Choosing moments to bound the energy of a C₁₁H₁₁ radical with one hexagon in the extended Hubbard model

The molecule is C₁₁H₁₁, with the SMILES [CH2]C1=CC(C=C)=CC(=C)C1=C. Its 11 carbons, numbered in that order, have one π orbital each, and the 11 bonds are 1–2–3–4–5–6, 7–8–9, 10–11, 2–10, 4–7 and 8–10. The Hamiltonian is H = −t Σ hᵢⱼ + U Σ nᵢ↑nᵢ↓ + V Σ (nᵢ − 1)(nⱼ − 1), where hᵢⱼ = Σσ (c†ᵢσ cⱼσ + h.c.) hops along a bond. Here t = 1, U = 3 and V = 0.5 on the bonds, so energies are in units of t.

E₀ is the lowest energy of this finite lattice model with 11 π electrons. Which of 11 families of constraints raise a lower bound on it most cheaply?

Bounds are rounded outwards (lower ones down, upper ones up). Unless stated otherwise, gaps and percentages come from the printed numbers.

The Hückel levels are ±2.320, ±1.656, ±1.414, ±0.820, ±0.449 and 0, so 11 free electrons leave an open shell, with one in the orbital at 0, at a total of −13.32. With the interaction, the best determinant found gives E₀ ≤ −7.092, and a Lanczos vector of spin 1/2 over 213,444 determinants gives E₀ ≤ −7.957. Their difference, 0.865, serves as the correlation energy.

A ground state chosen with total Sᶻ = ½ makes the matrix ⟨A†B⟩ positive semidefinite for A, B in any list of operators, and has ⟨A†(Σnᵢ − 11)⟩ = ⟨A†(Sᶻ − ½)⟩ = 0, so the least ⟨H⟩ under these conditions is a lower bound. The first list has 1, cᵢσ, nᵢ, nᵢ↑nᵢ↓, cᵢ↑cᵢ↓, the spins Sᵢ and their adjoints. Averaging over particle–hole conjugation and the symmetry (1↔9, 2↔8, 3↔7) leaves 285 unknown moments, and the bound is −13.319, which up to rounding is no better than dropping the interaction. No state has the optimal moments found. They make atom 5 empty, single and double with probabilities p₀ = 0.000, p₁ = 1.000 and p₂ = 0.000, for which Cauchy–Schwarz limits √(⟨h₄₅⟩² + ⟨h₅₆⟩²) to √(8p₁)(√p₀ + √p₂) = 0.00, yet they have √(0.817² + 1.817²) = 1.99.

At atom 2 the equations of motion are
  [c₂↑, H] = −c₁↑ − c₃↑ − c₁₀↑ + 3n₂↓c₂↑ + φc₂↑,
  [n₂↓c₂↑, H] = 3n₂↓c₂↑ + φn₂↓c₂↑ − (n₂↓c₁↑ − S⁻₂c₁↓ + c†₁↓c₂↑c₂↓) − (n₂↓c₃↑ − S⁻₂c₃↓ + c†₃↓c₂↑c₂↓) − (n₂↓c₁₀↑ − S⁻₂c₁₀↓ + c†₁₀↓c₂↑c₂↓),
where φ = 0.5(n₁ − 1) + 0.5(n₃ − 1) + 0.5(n₁₀ − 1) is the potential of the other atoms.
They suggest some of these 11 candidates, each taken together with adjoints, spin-rotated images and i ↔ j:
- Hubbard operators: nᵢ↓cᵢ↑ on the 11 atoms
- singlet pairs: cᵢ↑cⱼ↓ − cᵢ↓cⱼ↑ on the 11 bonds
- triplet pairs: cᵢ↑cⱼ↑ on the 11 bonds
- spin-dressed electrons: Sᶻᵢcⱼ↑ + S⁻ᵢcⱼ↓ on the 11 bonds
- charge-dressed electrons: nᵢcⱼ↑ on the 11 bonds
- pair-dressed holes: c†ⱼ↓cᵢ↑cᵢ↓ on the 11 bonds
- spin-3/2 operators: S⁺ᵢcⱼ↓ on the 11 bonds
- exchange operators: Sᵢ·Sⱼ on the 11 bonds
- distant spin dressings: Sᶻᵢcₖ↑ + S⁻ᵢcₖ↓ on the 15 pairs i, k two bonds apart
- distant pair dressings: c†ₖ↓cᵢ↑cᵢ↓ on the 15 pairs i, k two bonds apart
- two-site density matrices: ρ ⪰ 0 on the 11 bonds

Each round tries every candidate left. The table gives the share of the remaining gap that it closes, and in brackets the moments that it adds. Of those that close at least 2% and a third of the round's largest share, the best per added moment is kept. A row ends when its family is kept. We stop after six rounds. Figures for sets whose bounds aren't printed use unrounded values.

candidate | round 1 | round 2 | round 3 | round 4 | round 5 | round 6
Hubbard operators | 72% (99) | 63% (78)
singlet pairs | 45% (31) | 19% (31) | <0.1% (31) | 0% (31) | <0.1% (22) | 0.1% (22)
triplet pairs | 0% (130) | <0.1% (116) | 0% (116) | 0% (116) | 0% (107) | 0% (91)
spin-dressed electrons | 0% (258) | 35% (237) | 43% (345) | 47% (520)
charge-dressed electrons | 56% (242) | 35% (221) | 55% (329)
pair-dressed holes | 42% (228) | 17% (214) | 7% (322) | 21% (488) | 27% (672)
spin-3/2 operators | 0% (378) | 5% (357) | 1% (465) | 2% (640) | 14% (742) | 11% (910)
exchange operators | 0% (139) | 0% (139) | 0% (139) | 0% (139) | 0% (139) | 0% (139)
distant spin dressings | 0% (366) | 7% (366) | 10% (479) | 34% (765) | 35% (1021) | 33% (1257)
distant pair dressings | 2% (344) | 4% (344) | 9% (466) | 9% (707) | 6% (968) | 9% (1145)
two-site density matrices | 35% (21)

round | added | moments | largest block | seconds for the kept set | E₀ ≥ | gap/correlation energy
1 | two-site density matrices | 306 | 16 | 0.2 | −11.461 | 405%
2 | Hubbard operators | 384 | 16 | 0.2 | −9.268 | 152%
3 | charge-dressed electrons | 713 | 30 | 0.7 | −8.549 | 68%
4 | spin-dressed electrons | 1233 | 44 | 2.9 | −8.269 | 36%
5 | pair-dressed holes | 1905 | 58 | 7.0 | −8.186 | 26%
6 | distant spin dressings | 3162 | 74 | 19 | −8.110 | 18%

The spin-dressed electrons work together with the two-site density matrices: they raise the bound by under 0.001 in round 1, but by 1.221 in round 2. Once the Hubbard operators are in, the gain from singlet pairs falls from 0.658 to under 0.001. Leaving one family out of the final set multiplies its gap by 1.00 (two-site density matrices), 4.2 (Hubbard operators), 4.0 (charge-dressed electrons), 2.1 (spin-dressed electrons), 1.33 (pair-dressed holes) and 1.50 (distant spin dressings).

Here are some uncertified moments of the optima found, beside the symmetry-averaged trial state's. Spin correlations are left out where the energy needn't fix them yet.

moment | round 1 | round 2 | round 6 | trial state
⟨n₁↑n₁↓⟩ | 0.054 | 0.074 | 0.092 | 0.099
⟨n₂↑n₂↓⟩ | 0.059 | 0.165 | 0.167 | 0.168
⟨n₃↑n₃↓⟩ | 0.053 | 0.142 | 0.136 | 0.139
⟨n₄↑n₄↓⟩ | 0.053 | 0.159 | 0.167 | 0.170
⟨n₅↑n₅↓⟩ | 0.092 | 0.147 | 0.142 | 0.143
⟨n₆↑n₆↓⟩ | 0.092 | 0.121 | 0.117 | 0.119
⟨n₁₀↑n₁₀↓⟩ | 0.062 | 0.165 | 0.163 | 0.163
⟨h₁₂⟩ | 1.137 | 1.186 | 1.217 | 1.268
⟨h₂₃⟩ | 1.166 | 1.097 | 0.998 | 0.961
⟨h₂,₁₀⟩ | 1.050 | 0.818 | 0.765 | 0.727
⟨h₃₄⟩ | 1.099 | 1.105 | 1.103 | 1.107
⟨h₄₅⟩ | 1.176 | 0.847 | 0.749 | 0.714
⟨h₅₆⟩ | 1.546 | 1.582 | 1.555 | 1.579
⟨h₁₀,₁₁⟩ | 1.303 | 1.407 | 1.374 | 1.419
⟨S₁·S₂⟩ | – | – | −0.325 | −0.340
⟨S₂·S₃⟩ | – | – | −0.204 | −0.188
⟨S₂·S₁₀⟩ | – | – | −0.111 | −0.101
⟨S₃·S₄⟩ | – | – | −0.249 | −0.245
⟨S₄·S₅⟩ | – | – | −0.117 | −0.100
⟨S₅·S₆⟩ | – | – | −0.483 | −0.492

With the multipliers checked in interval arithmetic, the families kept give −8.110 ≤ E₀ ≤ −7.957. For other values of V, here is the bracket with the first list and Hubbard operators, and the share of it that one more family closes.

V | 0 | 0.375 | 0.75 | 1.5 | 3
E₀ ≤ | −7.336 | −7.791 | −8.310 | −9.651 | −18.038
E₀ ≥ | −8.096 | −9.086 | −10.275 | −13.645 | −23.579
singlet pairs | 0% | 0% | 0% | 0% | 0.1%
triplet pairs | 0% | 0% | 0% | 0% | 0%
spin-dressed electrons | 57% | 27% | 12% | 6% | 4%
charge-dressed electrons | 18% | 54% | 69% | 77% | 71%
pair-dressed holes | 8% | 4% | 2% | 2% | 4%
spin-3/2 operators | 1% | 0.4% | 0.2% | 0.2% | 1%
exchange operators | 0% | 0% | 0% | 0% | 0%
distant spin dressings | 33% | 18% | 11% | 2% | 1%
distant pair dressings | 4% | 18% | 16% | 11% | 12%
two-site density matrices | <0.1% | 12% | 12% | 13% | 15%